The second S level of four bosons on a centre of charge 10, by projecting the repulsion

Four identical spinless bosons of unit mass and charge −1 move around a fixed charge Z = 10. In the continuum and in atomic units, H = Σᵢ(pᵢ²/2 − 10/rᵢ) + Σᵢ<ⱼ 1/rᵢⱼ. The sector S has L = 0 and even parity, with multiplets at E₁ ≤ E₂ ≤ …. Enclose E₂.

Bounds and ranges are rounded outwards (lower ends down, upper ends up), with the blocks' levels rounded down. The shares kept and each step's gap come from the printed numbers.

Without repulsion the orbitals lie at −50/n², and S begins with 1s⁴ at −200; 1s³2s at −162.5; 1s³3s at −155.556. So E₂ ≥ −162.5. As Z → ∞ the second level becomes 1s³2s. The hydrogenic Slater integrals of 1s³2s, in units of Z, are F⁰ = 5/8 for 1s²; F⁰ = 17/81, G⁰ = 16/729 for 1s2s.

For a projector P on pair functions, Cauchy–Schwarz gives 1/r₁₂ ≥ P(P r₁₂ P)⁻¹P (Bazley). With a single function this replaces ⟨1/r₁₂⟩ by 1/⟨r₁₂⟩. At Z = 10 the six pairs of 1s³2s S are:
pair | number | ⟨1/r₁₂⟩ | ⟨r₁₂⟩ | share kept
1s² S | 3 | F⁰ = 6.250 | 0.2188 | 73%
1s2s S | 3 | F⁰ + G⁰ = 2.318 | 0.6171 | 70%
Summed over pairs, that keeps 18.6 of a repulsion of 25.7.

Let P cover all pairs from 1s–2s, so that a boson outside this set feels no repulsion. Lower all omitted orbitals of each l to the first of them, written for instance ≥3s (Fox). This comparison Hamiltonian splits into blocks. The inner block, with all four in the set, has five states, starting at −171.864 and −143.290. The others have infinitely degenerate levels. Here are the lowest few, one for each symmetry of the core, which is named by its largest component:
1s³ S + ≥3s: −135.902 − 50/9 ≥ −141.458
1s² S + ≥2p, ≥2p: −95.293 − 50/4 − 50/4 ≥ −120.293
No such block undercuts −143.290, so E₂ ≥ −143.290.

Next we add hydrogenic shells or compact orbitals r^(l+j) exp(−20r), j = 0, 1, …, whose one-boson levels are also replaced by lower bounds. Compact (1,1) means one s and one p in all. At each step E₂ lies above the lesser of the two block columns, and below full CI in the same orbitals, all verified in interval arithmetic. Gaps are relative to 23.938, the best CI energy's rise above −162.5, and times leave out the integrals and the other moves.
step | added | states | inner block's second level | lowest other block | CI | gap | seconds | other moves tried, and their gaps
1 | 1s–2s | 5 | −143.290 | S + ≥3s at −141.458 | −136.466 | 29% | 0.03 | –
2 | compact (1,1) | 22 | −140.638 | S + ≥3s at −138.940 | −136.930 | 15% | 0.01 | 3s: 22%
3 | compact (2,2,1) | 104 | −139.736 | S + ≥3s at −138.221 | −137.529 | 9.2% | 0.03 | 3s: 10%
4 | 3s | 163 | −139.572 | S + ≥4s at −135.778 | −138.311 | 5.3% | 0.03 | compact (3,3,2,1): 6.1%; 2p: 8.8%
5 | compact (3,3,2,1) | 604 | −139.207 | S + ≥4s at −135.570 | −138.436 | 3.2% | 0.1 | 4s: 4.8%; 2p: 4.8%
6 | compact (5,4,3,2) | 2140 | −138.986 | S + ≥4s at −135.481 | −138.523 | 1.9% | 0.3 | 4s: 2.9%; 2p: 2.9%
7 | compact (7,6,5,4,3) | 16050 | −138.826 | S + ≥4s at −135.386 | −138.554 | 1.1% | 1.7 | 4s: 1.8%; 2p: 1.8%
8 | 2p | 18485 | −138.813 | S + ≥4s at −135.386 | −138.556 | 1.1% | 1.4 | 4s: 1.1%
9 | 4s | 19984 | −138.808 | S + ≥5s at −134.261 | −138.562 | 1.0% | 1.8 | 3p: 1.1%
Thus −138.808 ≤ E₂ ≤ −138.562, from step 9.

These diagnostics are uncertified, and use unrounded values. The last CI state's repulsion of 22.2 comes mainly from the pair symmetries below. The fourth column is the share that the projection misses in each step's own CI state. The last is how far the second inner level, whichever state that then is, falls if this symmetry's repulsion is dropped.
symmetry | pairs | repulsion | missed at steps 1–9 | fall
S | 6.00 | 22.2 | 26%, 7.8%, 4.0%, 3.2%, 2.3%, 1.7%, 1.1%, 1.0%, 1.0% | 23.7
In all 0.23 is missed, 99.91% of it in S pairs, against a last gap of 0.246. Traces aside, the CI state (in brackets, the inner block's) has 3.999 (3.999) s bosons, and in unscreened orbitals it includes 81% (82%) 1s³2s, 13% (12%) 1s³3s, 1.6% (1.5%) 1s²2s² and 1.3% (1.3%) 1s⁴.

The S continuum starts at the lowest S level of three bosons, which a separate calculation puts in [−132.06, −132.05]. So E₂ is bound by 6.50 to 6.76. Step 9's other eigenvalues put E₁ in [−165.159, −164.770]. With the inner block's next level in place of its second, the lower bound on E₃ first clears −138.562 at step 3, with −138.221, and reaches −135.129 at step 9, which proves E₃ − E₂ ≥ 3.433.

Beyond first order, Δ = E₂ + (13/8)Z² − 2.57047Z lies in [−2.013, −1.766]. Projection and CI at other charges give:
Z = 6 (1s–4s, 2p + 25 compact): E₂ in [−44.960, −44.843], Δ in [−1.883, −1.765]
Z = 18 (1s–3s, 2p + 25 compact): E₂ in [−482.503, −481.991], Δ in [−2.272, −1.759]